Density-matrix conditions for a 10-site piece of the triangular lattice in the Hubbard model

The sites, with one orbital each, lie on a triangular grid:

   1   2
     3   4   5
       6   7   8
 9  10

The 15 nearest-neighbour bonds are 1–2–3–4–5, 6–7–8, 9–10, 1–3, 2–4, 3–6, 4–6, 4–7, 5–7, 5–8 and 6–10. The Hamiltonian is H = −t Σ hᵢⱼ + U Σ nᵢ↑nᵢ↓, where hᵢⱼ = Σσ (c†ᵢσ cⱼσ + h.c.) hops along a bond. Here t = 1 and U = 8, so energies are in units of t.

We bound E₀, the lowest energy of this finite lattice model with 10 electrons and any spin, by minimizing ⟨H⟩ under conditions that every two-electron density matrix obeys. The dual solutions are verified in interval arithmetic.

Bounds are rounded outwards (lower ones down, upper ones up). Gaps, gains and their percentages come from the printed numbers.

The one-electron levels are −3.565, −2, −1.343, −0.406, 0.250, 1 (three times), 2 and 2.064, so 10 free electrons close a shell below a gap of 0.750. The best determinant found, with Sᶻ = 1, gives E₀ ≤ −2.716 and a Lanczos vector of spin 0 over 63,504 determinants gives E₀ ≤ −3.746, a correlation energy of 1.030.

Averaged over spin rotations and the symmetry (1↔8, 2↔5, 3↔7), the one- and two-electron density matrices have 1391 distinct entries, which fix ⟨H⟩ and are tied by ⟨Σnᵢ⟩ = 10 and ⟨c†c(Σnᵢ − 10)⟩ = 0. Condition D asks for ⟨A†A⟩ ≥ 0 for every combination A of products cc, which gives blocks of 55 singlet and 45 triplet pairs. Alone, it lets all 45 electron pairs take the ground state of two electrons with the one-body terms divided by 9. That energy is at least −0.6806 for a singlet and −0.6184 for a triplet, so E₀ ≥ 45×(−0.6806) = −30.6270. This puts 8.60 electrons in one orbital.

Q does the same for c†c†, and G for c†c less a constant, with 100 charge and 100 spin operators. T1 and T2 ask for ⟨A†A + AA†⟩ ≥ 0 with A made of ccc or of c†cc, in which three-electron terms cancel. Here their terms lie on at most two sites or on one of the 25 connected triples. Symmetry splits the blocks further.

conditions | largest block | seconds | E₀ ≥ | gap/correlation energy
DQ | 34 | 1.6 | −7.678 | 382%
DG | 58 | 2.6 | −4.947 | 117%
DQG | 58 | 3.2 | −4.818 | 104%
DQG + T1 | 78 | 4.2 | −4.342 | 58%
DQG + T2 terms within a bond | 61 | 3.3 | −4.709 | 93%
DQG + T2 terms on any two sites | 160 | 5.2 | −4.247 | 49%
DQG + T1 + T2 | 241 | 13 | −4.053 | 30%

The optima found violate the missing conditions by these lowest eigenvalues, for A with a unit vector of coefficients over distinct products of spin orbitals.

optimum | Q (singlet, triplet) | G (charge, spin) | T1 (spin ½, 3/2) | T2 (spin ½, 3/2)
D | −3.7, −3.7 | −9.1, −34 | −3.5, −3.4 | −27, −28
DQ | imposed | −0.91, −0.92 | −0.18, −0.11 | −0.98, −1.0
DG | −0.10, −0.020 | imposed | −0.11, −0.048 | −0.14, −0.089
DQG | imposed | imposed | −0.11, −0.053 | −0.14, −0.089
DQG + T1 | imposed | imposed | imposed | −0.068, −0.069

A most violated T2 operator at the DQG optimum has 1%, 67% and 32% of its weight on one, two and three sites. Of the 0.765 that T1 and T2 gain together, T1 alone brings 62% and T2 within bonds 14%. Taking one block out of DQG lowers its unrounded bound by 0.382 for G's spin block, 0.136 for D's singlets, 0.123 for Q's singlets, 0.088 for G's charge block and 0.002 for Q's triplets, and by under 0.001 for D's triplets. Some of the uncertified optimal moments compare with the symmetry-averaged trial state's as follows.

moment | DQ | DQG | all five | trial state
⟨n₁⟩ | 1.002 | 1.001 | 0.995 | 0.986
⟨n₂⟩ | 0.996 | 1.000 | 1.004 | 1.007
⟨n₃⟩ | 0.991 | 0.996 | 1.001 | 1.004
⟨n₄⟩ | 1.002 | 0.992 | 0.993 | 0.994
⟨n₆⟩ | 1.008 | 1.005 | 1.003 | 1.010
⟨n₁↑n₁↓⟩ | 0.031 | 0.034 | 0.033 | 0.028
⟨n₂↑n₂↓⟩ | 0.031 | 0.042 | 0.046 | 0.041
⟨n₃↑n₃↓⟩ | 0.031 | 0.046 | 0.053 | 0.046
⟨n₄↑n₄↓⟩ | 0.040 | 0.053 | 0.057 | 0.049
⟨n₆↑n₆↓⟩ | 0.042 | 0.061 | 0.062 | 0.055
⟨h₁₂⟩ | 0.807 | 0.602 | 0.576 | 0.702
⟨h₁₃⟩ | 0.784 | 0.572 | 0.558 | 0.476
⟨h₂₃⟩ | 0.524 | 0.408 | 0.282 | 0.079
⟨h₂₄⟩ | 0.682 | 0.582 | 0.601 | 0.507
⟨h₃₄⟩ | 0.408 | 0.423 | 0.365 | 0.419
⟨S₁·S₂⟩ | −0.740 | −0.319 | −0.340 | −0.520
⟨S₁·S₃⟩ | −0.722 | −0.289 | −0.307 | −0.282
⟨S₂·S₃⟩ | −0.308 | −0.052 | −0.003 | 0.146
⟨S₂·S₄⟩ | −0.474 | −0.229 | −0.329 | −0.329
natural occupation 4 | 1.658 | 1.332 | 1.281 | 1.293
natural occupation 5 | 1.356 | 1.136 | 1.091 | 0.992
natural occupation 6 | 0.545 | 0.736 | 0.808 | 0.970
natural occupation 7 | 0.342 | 0.610 | 0.629 | 0.683

As the electron number N varies, the first three rungs give these lower bounds.

N | best determinant | trial spin | E₀ ≤ | DQ | DG | DQG | last gap/correlation energy
6 | −8.084 | 0 | −10.229 | −12.318 | −10.723 | −10.635 | 19%
7 | −7.348 | 1/2 | −9.522 | −12.438 | −10.512 | −10.334 | 37%
8 | −6.444 | 0 | −8.419 | −11.913 | −9.684 | −9.478 | 54%
9 | −4.850 | 1/2 | −6.251 | −10.588 | −7.965 | −7.819 | 112%
10 | −2.716 | 0 | −3.746 | −7.678 | −4.947 | −4.818 | 104%
11 | 3.302 | 1/2 | 2.150 | −1.690 | −0.440 | 0.762 | 120%
12 | 9.896 | 1 | 9.007 | 5.948 | 5.026 | 7.770 | 139%